Casimir bounds for Ni₄Cr₃ as a 7-site fragment of the face-centred cubic lattice

Sites 1, 5, 6 are Cr³⁺ (s = 3/2); sites 2, 3, 4, 7 are Ni²⁺ (s = 1). H = Σ J Sᵢ·Sⱼ over 13 bonds (model values, cm⁻¹):
J = 16 on 1–3, 2–5, 2–6, 3–5, 3–6, 4–6, 6–7
J = 8 on 1–5, 5–6
J = 4 on 2–3, 3–4, 3–7, 4–7
Bound E₀, the lowest of its 5184 energies, by splitting H into solvable pieces.

Bounds are rounded outwards (lower ones down, upper ones up). Gaps, the slack and its shares come from the printed numbers.

If H is a sum of pieces, E₀ is at least the sum of their lowest eigenvalues. S(A) sums the spins on the sites A, so S(A)² = Σ s(s+1) + 2Σ Sᵢ·Sⱼ. Two such spins of sizes a and b, coupled to c (written a ⊗ b → c), have S(A)·S(B) = [c(c+1) − a(a+1) − b(b+1)]/2. Images are under (4 7).

Minimizing each bond, E₀ ≥ −7×16×1×(3/2 + 1) − 2×8×(3/2)×(3/2 + 1) − 4×4×1×(1 + 1) = −372. That would need S₃·S(1,2,4,5,6,7) = −3×2.5 − 3×2 = −13.5, below its minimum −8.5.

A star is a site with some of its neighbours. A linear program shares the couplings among stars:
  2 S₃·S(1,4,5,6) ≥ −2×1×(11/2 + 1) = −13; likewise S₃·S(1,5,6,7)
  12 S₆·S(2,3,4,7) ≥ −12×(3/2)×(4 + 1) = −90
  2 S₄·S(3,6,7) ≥ −2×1×(7/2 + 1) = −9; likewise S₇·S(3,4,6)
  8 S₅·S(1,2,6) ≥ −8×(3/2)×(4 + 1) = −60
  4 S₂·S(3,5) ≥ −4×1×(5/2 + 1) = −14
  4 S₂·S(5,6) ≥ −4×1×(3 + 1) = −16
  12 S₃·S(1,5) ≥ −12×1×(3 + 1) = −48
  2 S₆·S(4,7) ≥ −2×(3/2)×(2 + 1) = −9
Pairs in several pieces get their full J: 12 + 2×2 = 16 on 1–3, 3–5, 3–6, 4–6; 8 + 2×4 = 16 on 2–5; 12 + 4 = 16 on 2–6; 2×2 = 4 on 3–4, 4–7 (and pairs equivalent by symmetry). So E₀ ≥ −2×13 − 90 − 2×9 − 60 − 14 − 16 − 48 − 9 = −281. No weights do better: ⟨Sᵢ·Sⱼ⟩ = −2.5 on 1–3, 2–5; −2.75 on 1–5; −1 on 2–3, 3–4, 3–7; −1.5 on 2–6, 3–5, 3–6; −2.25 on 4–6, 5–6, 6–7; −1.25 on 4–7 obeys all such inequalities at this energy. But it makes S(3,4,6,7)² = 9.75 + 2×(−2×1 − 1.5 − 2×2.25 − 1.25) = −8.75, below its minimum 0.75.

Adding triangles and tetrahedra:
  4 S(2,3,5,6)² ≥ 0
  2 S(3,4,6,7)² ≥ 2×(1/2)×(3/2) = 1.5
  4 S(1,3,5)² ≥ 0
  8 S₂·S(5,6) ≥ −8×1×(3 + 1) = −32
  4 S₃·S(1,6) ≥ −4×1×(3 + 1) = −16
  12 S₆·S(4,7) ≥ −12×(3/2)×(2 + 1) = −54
  4 S₁·S₃ ≥ −4×1×(3/2 + 1) = −10
  −4 S₂·S₃ ≥ −4×1×1 = −4
Pairs in several pieces get their full J: 8 + 2×4 = 16 on 1–3, 3–6; 8 − 4 = 4 on 2–3; 2×8 = 16 on 2–5, 2–6, 3–5; 12 + 4 = 16 on 4–6. Subtract the squares' s(s+1) terms, 18×2 + 18×3.75 = 103.5. So E₀ ≥ 1.5 − 32 − 16 − 54 − 10 − 4 − 103.5 = −218. Bicliques such as S(3,6)·S(2,4,5,7) gain nothing.

S(A)², S(B)² and S(A)·S(B) commute, so mixed pieces are solvable too, bonded or not:
  4 S₆·S(2,3,4,5,7) + (6/7) S(2,3,4,5,7)² is least at 3/2 ⊗ 7/2 → 2: 4×(−27/4) + (6/7)×(63/4) = −27/2
  −(12/7) S₄·S(2,3,5) + (4/7) S(2,3,5)² is least at 1 ⊗ 3/2 → 5/2: −(12/7)×(3/2) + (4/7)×(15/4) = −3/7 [2 images]
  12 S₆·S(3,4,7) + 2 S(3,4,7)² is least at 3/2 ⊗ 3 → 3/2: 12×(−6) + 2×12 = −48
  12 S₂·S(5,6) + 2 S(5,6)² is least at 1 ⊗ 3 → 2: 12×(−4) + 2×12 = −24
  6 S₃·S(1,5) + S(1,5)² is least at 1 ⊗ 3 → 2: 6×(−4) + 12 = −12
  6 S₅·S(1,3) + 5 S(1,3)² is least at 3/2 ⊗ 3/2 → 0: 6×(−15/4) + 5×(15/4) = −15/4
  −(12/7) S₄·S₇ ≥ −(12/7)×1×1 = −12/7
Pairs in several pieces get their full J: 10 + 6 = 16 on 1–3; 6 + 2 = 8 on 1–5; 12/7 + 2×8/7 = 4 on 2–3; 12/7 − 12/7 = 0 on 2–4, 4–5; 12 + 12/7 + 2×8/7 = 16 on 2–5; 12 + 4 = 16 on 2–6, 3–6, 4–6; 4 + 12/7 − 12/7 = 4 on 3–4, 4–7; 2×6 + 12/7 + 2×8/7 = 16 on 3–5; 2×4 = 8 on 5–6 (and pairs equivalent by symmetry). Subtract the squares' s(s+1) terms, 13×(15/4) + (117/7)×2 = 2301/28. So E₀ ≥ −27/2 − 2×3/7 − 48 − 24 − 12 − 15/4 − 12/7 − 2301/28 = −186.

Any state's mean energy bounds E₀ from above. A collinear state with 2, 3, 4, 7 down frustrates 1–5, 2–3, 3–4, 3–7, 4–7, 5–6 and gives −7×24 + 4×4 + 2×18 = −116. In a coupled state Sᵢ acts as gᵢS(A) (projection theorem), with g = 1 at first. Joining A to B adds the energy K times the product S(A)·S(B), where K = Σ J gᵢgⱼ over the bonds between them:
  Align S(1,6) to 3: g = 1/2.
  Align S(2,3) to 2: g = 1/2, inner bonds 4×1 = 4.
  Align S(4,7) to 2: g = 1/2, inner bonds 4×1 = 4.
  S(1,6) with S(4,7), 3 ⊗ 2 → 1: product (2 − 12 − 6)/2 = −8, K = 2×16×(1/2)×(1/2) = 8, energy −64; g scales by (12 − 8)/2 = 2 and −1.
  S(1,4,6,7) with S(2,3), 1 ⊗ 2 → 1: product (2 − 2 − 6)/2 = −3, K = 3×16×(1/2) + 2×4×(−1/2)×(1/2) = 22, energy −66; g scales by (2 − 3)/2 = −1/2 and 3/2.
  S(1,2,3,4,6,7) with S₅, 1 ⊗ 3/2 → 1/2: product (0.75 − 2 − 3.75)/2 = −2.5, K = 2×8×(−1/2) + 2×16×(3/4) = 16, energy −40.
So E₀ ≤ 2×4 − 64 − 66 − 40 = −162, with S = 1/2.

method | certified E₀ | relative gap to −172.50
13 bonds | ≥ −372.00 | 116%
+ 107 stars | ≥ −281.00 | 63%
+ 11 triangles and tetrahedra | ≥ −218.00 | 26%
+ 18 bicliques | ≥ −218.00 | 26%
8 pieces as above | ≥ −186.00 | 7.8%
best mixed pieces found (0.1 s) | ≥ −184.83 | 7.1%
SDP, ⟨O†O⟩ ≥ 0 for O linear in the spins (16 moments, <0.1 s) | ≥ −222.45 | 29%
SDP, O quadratic (167 moments, <0.1 s) | ≥ −174.32 | 1.1%
collinear | ≤ −116.00 | 33%
coupled | ≤ −162.00 | 6.1%
diagonalization (blocks ≤ 181, <0.1 s) | −172.51 to −172.50 | 0

Uncertified ⟨Sᵢ·Sⱼ⟩, averaged over images, in the ground state (coupled state in brackets): −1.76 (−1.50) on 1–3, −1.18 (1.25) on 1–5, 0.70 (1.00) on 2–3, −2.09 (−1.88) on 2–5, −1.14 (−1.50) on 2–6, 0.85 (0.75) on 3–4, −0.72 (−1.88) on 3–5, −1.54 (−1.50) on 3–6, −2.03 (−2.00) on 4–6, 1.00 (1.00) on 4–7, 0.57 (1.25) on 5–6. The last split's slack, −172.5 + 186 = 13.5, divides among its pieces by how far their means in that state (from unrounded correlations) exceed their minima:
piece | mean | minimum | share with images
12 S₆·S(3,4,7) + 2 S(3,4,7)² | −44.5 | −48 | 26%
6 S₅·S(1,3) + 5 S(1,3)² | −0.3 | −3.75 | 26%
12 S₂·S(5,6) + 2 S(5,6)² | −21.53 | −24 | 18%
6 S₃·S(1,5) + S(1,5)² | −9.76 | −12 | 17%
−(12/7) S₄·S(2,3,5) + (4/7) S(2,3,5)² | 0.08 | −3/7 | 8%
4 S₆·S(2,3,4,5,7) + (6/7) S(2,3,4,5,7)² | −12.69 | −13.5 | 6%
−(12/7) S₄·S₇ | −12/7 | −12/7 | 0%
Rounding makes the shares total 101%.

Diagonalization finds S = 1/2 for the ground state. It puts other total spins, led by 3/2, above −168.60, so at least 3.9 cm⁻¹ higher.